From density inequalities to an energy bound: Eu⁸⁺

The europium ion Eu⁸⁺ has 55 electrons and a fixed nucleus, with H = Σᵢ(−½∇ᵢ² − 63/rᵢ) + W (continuum, nonrelativistic, atomic units), where W sums 1/rᵢⱼ over 1485 pairs. A state with density ρ has kinetic energy T ≥ K∫ρ^(5/3) with K = 2.235 (Lieb–Thirring, with Frank, Hundertmark, Jex and Nam's constant), and ⟨W⟩ ≥ D(ρ) − C∫ρ^(4/3) with C = 1.68 (Lieb–Oxford), where D is the Hartree energy. Use them to bound Eu⁸⁺'s lowest energy E.

Bounds are rounded outwards (lower ones down, upper ones up). Gaps and percentages come from the printed numbers.

The Hartree–Fock determinant [Kr] 4d¹⁰ 4f⁵ 5s² 5p² ⁸I° gives E ≤ −10406. It has T = 10407 against K∫ρ^(5/3) = 7689, and a repulsion 226 below its Hartree energy against the allowance C∫ρ^(4/3) = 492 (ρ spherically averaged). So Lieb–Thirring gives away 2718, or 26% of T, and Lieb–Oxford 266.

Without W, Lieb–Thirring gives E ≥ −1.471 × 63² × 55^(1/3) ≥ −22204, where the exact shells give −63²(2/2 + 8/8 + 18/18 + 27/32) ≥ −15256. To keep W, use D(ρ) ≥ ∫Vρ − D(σ), which drops D(ρ − σ) ≥ 0. Here σ is a sum of Gaussians of charges q and radii a, with the potential V = Σq erf(r/a)/r. Then E ≥ 55μ − D(σ) + ∫min[Kρ^(5/3) − Cρ^(4/3) − (63/r − V + μ)ρ], minimized over ρ at each point. With (q, a) = (1.2, 0.0097), (6.8, 0.047), (19.2, 0.15), (27.4, 0.44) and μ = −7.2, E ≥ −16236. That is still 980 below the bare shells.

Instead, apply Lieb–Thirring only to a share ε of T, just to tame the concave term, and keep the rest exact. As f(ρ) = εKρ^(5/3) − Cρ^(4/3) ≥ −C²ρ/(4εK), that costs about εT + 55C²/(4εK) = 10407ε + 17.4/ε, which suggests ε ≈ 0.041. The full bound is best at ε = 0.04, which leaves 55 electrons in h = −0.48∇² − 63/r + V − C²/(0.16K), a shift of about 7.89. Then (q, a) = (1.3, 0.014), (5.4, 0.056), (16.4, 0.16), (23, 0.48), (9, 1.1) gives D(σ) ≤ 3879.78 (the unrounded sum of self-energies near 48.2, 208, 671, 440, 29.4 and cross terms near 137, 150, 70.3, 12.0, 589, 290, 49.8, 841, 150, 195) and, per electron, the lower bounds 1s² −1733.78, 2s² −282.22, 2p⁶ −268.03, 3s² −71.04, 3p⁶ −64.90, 3d¹⁰ −53.47, 4s² −23.54, 4p⁶ −21.20, 4d¹⁰ −17.08, 5s² −12.91, 5p⁶ −12.17, 4f −12.15, so E ≥ −7162.43 − 3879.78 ≥ −11043.

A better line under f is a tangent to its convex envelope g, taken at the local value of σ: f(ρ) ≥ g(σ) + g′(σ)(ρ − σ). For ε = 0.058, g = f above ρ = (C/(2εK))³ = 272, where the determinant has about 14 electrons. Now h = −0.471∇² − 63/r + V + g′(σ), with (q, a) = (0.16, 0.0072), (1.2, 0.016), (5.5, 0.058), (16.3, 0.16), (23.8, 0.48), (8.1, 1.1). The tables give its terms at a few radii (adding V's parts as rounded), and then its filled levels beside the unscreened ones.

r | σ | V | g′(σ)
0.01 | 52500 | 15 + 75 + 106 + 115 + 56 + 8 = 375 | 219
0.03 | 6170 | 5 + 40 + 98 + 114 + 56 + 8 = 321 | 31.6
0.1 | 781 | 2 + 12 + 54 + 102 + 55 + 8 = 233 | −2.31
0.3 | 48.4 | 0.5 + 4.0 + 18.3 + 53.9 + 49.4 + 8.1 = 134.2 | −5.44
1 | 0.982 | 0.2 + 1.2 + 5.5 + 16.3 + 23.7 + 6.5 = 53.4 | −5.44
3 | under 0.001 | 0.05 + 0.40 + 1.83 + 5.43 + 7.93 + 2.70 = 18.34 | −5.44

subshell | electrons | −63²/(1.884n²) | determinant's orbital energy | level ≥
1s | 2 | −2107 | −1695 | −1655.25
2s | 2 | −527 | −277 | −272.61
2p | 6 | −527 | −263 | −260.58
3s | 2 | −234 | −66.1 | −67.50
3p | 6 | −234 | −59.8 | −62.02
3d | 10 | −234 | −48.4 | −51.56
4s | 2 | −132 | −17.4 | −20.73
4p | 6 | −132 | −14.8 | −18.56
4d | 10 | −132 | −10.3 | −14.61
5s | 2 | −84.3 | −5.53 | −10.43
5p | 6 | −84.3 | −4.89 | −9.73
4f | 1 | −132 | −5.23 | −9.69

With D(σ) ≤ 3924.52 (the unrounded sum of self-energies near 1.42, 35.9, 208, 662, 471, 23.8 and cross terms near 12.3, 17.0, 18.4, 8.95, 1.33, 124, 137, 67.1, 9.97, 594, 305, 45.6, 865, 134, 181) and ∫[σg′(σ) − g(σ)] ≤ 170.31, E ≥ −6829.77 − 3924.52 − 170.31 ≥ −10925. Other shares, with σ refitted, give:

ε | constant shift: E ≥ | tangent: E ≥ | gain
0.01 | −12024 | −12023 | 1
0.03 | −11078 | −11035 | 43
0.1 | −11489 | −10990 | 499
0.2 | −12817 | −11279 | 1538

Evaluating each step in the determinant splits the gap (uncertified):

step | constant, ε = 0.04 | tangent, ε = 0.058
Lieb–Oxford | 266 | 266
Lieb–Thirring on εT | 109 | 158
replacing f by a line | 250 | 87
D(ρ − σ) | 2 | 2
the rest (orbital relaxation, mesh and rounding) | 10 | 6

The pointwise, constant and tangent bounds miss the determinant by 56%, 6.1% and 5.0% of its energy. In the last, Lieb–Oxford causes 51% of the gap. The bound −10925 closes 89% of the bare shells' gap. Onsager's smearing, which needs no share of T, gives the best bound, E ≥ −10623. The pointwise, constant and tangent bounds took 0.4, 2 and 9 seconds, but the constant one started from the σ of Onsager's bound, which took 6.